Lower bounds from spin-reflection positivity for a C₁₁H₁₁ radical with one octagon in the extended Hubbard model

The molecule is C₁₁H₁₁, with the SMILES [CH2]C1=CC=CC=CC(C=C)=C1. Its 11 carbons, numbered in that order, have one π orbital each, and the 11 bonds are 1–2–…–10, 2–11 and 8–11. The Hamiltonian is H = −t Σ hᵢⱼ + U Σ nᵢ↑nᵢ↓ + V Σ (nᵢ − 1)(nⱼ − 1), where hᵢⱼ = Σσ (c†ᵢσ cⱼσ + h.c.) hops along a bond. Here t = 1, U = 4 and V = 1 on the bonds, so energies are in units of t.

E(M) is the lowest energy of this finite lattice model with 11 π electrons and Sᶻ = M, that is, with total spin at least M. We certify these energies and the spin gap.

Bounds are rounded outwards (lower ones down, upper ones up), unless marked ≈. Differences and percentages come from the printed numbers, and errors marked < are rounded up.

Atoms 1, 3, 5, 7, 9 and 11 form one sublattice, against five in the other, and we start from half the difference, M = 1/2. Exchange particles and holes for the down spins, with a sign on one sublattice. A state becomes a 462×462 matrix W, indexed by the occupations a of six up electrons and b of six down holes. H acts as L(W) = TW + WT + D∘W, where T is the spinless hopping, ∘ multiplies entries, and D(a, b) = ½Σᵢⱼ Vᵢⱼ(aᵢ − bᵢ)(aⱼ − bⱼ) with Vᵢᵢ = 4. Moving one electron from atom 1 to 2 costs D = 4 − 1 = 3. The matrix V has no eigenvalue below 1.82, so the cross term −a·Vb is minus a Gram matrix.

Replacing a Hermitian W by |W| can't raise that term and changes no other, so some lowest state has W₀ ⪰ 0 (Lieb). If W ≻ 0 and L(W) ⪰ eW, then E(1/2) tr(W₀W) = tr(W₀L(W)) ≥ e tr(W₀W). This matrix form of Barta's bound needs only 462×462 factorizations for 213,444 amplitudes. The Hückel levels are ±2.173, ±1.683, ±1.557, ±0.938, ±0.374 and 0. W = 1 has L(W) = 2T, so the lowest six give e ≈ 2×(−6.725) = −13.450. The best determinant found gives −6.27122 and a converged Lanczos vector −7.24134. Errors below are measured from the latter, as shares of the correlation energy between the two, 0.97012.

The matrix exp(−βT) is a projected spin-density-wave state, and multiplying its entries by exp(−gD), a Jastrow factor, keeps it positive. With tr W² = 1 and δ = 10⁻⁷ added to the diagonal, the largest e and the Rayleigh quotient bracket E(1/2) (a dash is below −100):

β | g = 0 | g = 0.05 | g = 0.1 | g = 0.2 | g = 0.3
0.3 | [−9.4, −5.1] | [−9.8, −4.6] | [−10.1, −4.2] | [−10.8, −3.3] | [−11.4, −2.6]
0.5 | [−10.7, −6.30] | [−8.5, −6.1] | [−8.8, −5.7] | [−9.7, −4.8] | [−10.4, −3.9]
0.7 | [−35, −6.52] | [−12.7, −6.63] | [−8.10, −6.53] | [−8.9, −5.8] | [−9.8, −4.9]
1.5 | [–, −5.7] | [−50, −6.42] | [−21, −6.87] | [−8.9, −7.05] | [−8.8, −6.50]
3 | [–, −5.1] | [−67, −5.9] | [−31, −6.54] | [−15.1, −7.04] | [−11.9, −6.75]
10 | [–, −4.8] | [−84, −5.7] | [−50, −6.32] | [−29, −6.88] | [−22, −6.69]

The best lower bound here, at β = 0.7 and g = 0.1, errs by 89%, and the best upper bound, at β = 1.5 and g = 0.2, by 20%. Lanczos vectors grown from W = 1 needn't be positive, so δ is tuned for their lower bounds.

steps | least eigenvalue of W | δ | E(1/2) ≥ | error | E(1/2) ≤ | error
4 | −0.03 | 0.1 | −9.71 | 254% | −6.118 | 116%
8 | −0.005 | 0.03 | −8.72 | 152% | −7.078 | 17%
12 | −0.003 | 0.03 | −9.88 | 272% | −7.208 | 3.4%
16 | −9×10⁻⁴ | 0.01 | −9.26 | 208% | −7.2332 | 0.84%
24 | −8×10⁻⁵ | 0.001 | −7.72 | 49% | −7.24122 | 0.012%
32 | 3×10⁻⁶ | 10⁻⁴ | −7.283 | 4.3% | −7.24134 | <0.002%

After 108 Lanczos steps, W's eigenvalues begin 0.756, 0.282, 0.269, 0.227 and 0.171. With δ = 10⁻⁹ it proves −7.24135 ≤ E(1/2) ≤ −7.24134, in 3.0 s. Other sectors go the same way.

M | size of W | free electrons | E(M) ≥ | E(M) ≤ | E(M) − E(M − 1)
1/2 | 462 | −13.450 | −7.2414 | −7.2413 | –
3/2 | 330 | −12.702 | −6.7576 | −6.7575 | [0.4837, 0.4839]
5/2 | 165 | −10.826 | −5.7615 | −5.7614 | [0.9960, 0.9962]
7/2 | 55 | −7.712 | −4.1158 | −4.1157 | [1.6456, 1.6458]
9/2 | 11 | −4.346 | −2.2018 | −2.2017 | [1.9139, 1.9141]
11/2 | 1 | 0.000 | 0.0000 | 0.0000 | [2.2017, 2.2018]

So the ground state is a doublet, and the lowest state of higher spin is 0.4837 to 0.4839 above it, against 0.748 for free electrons.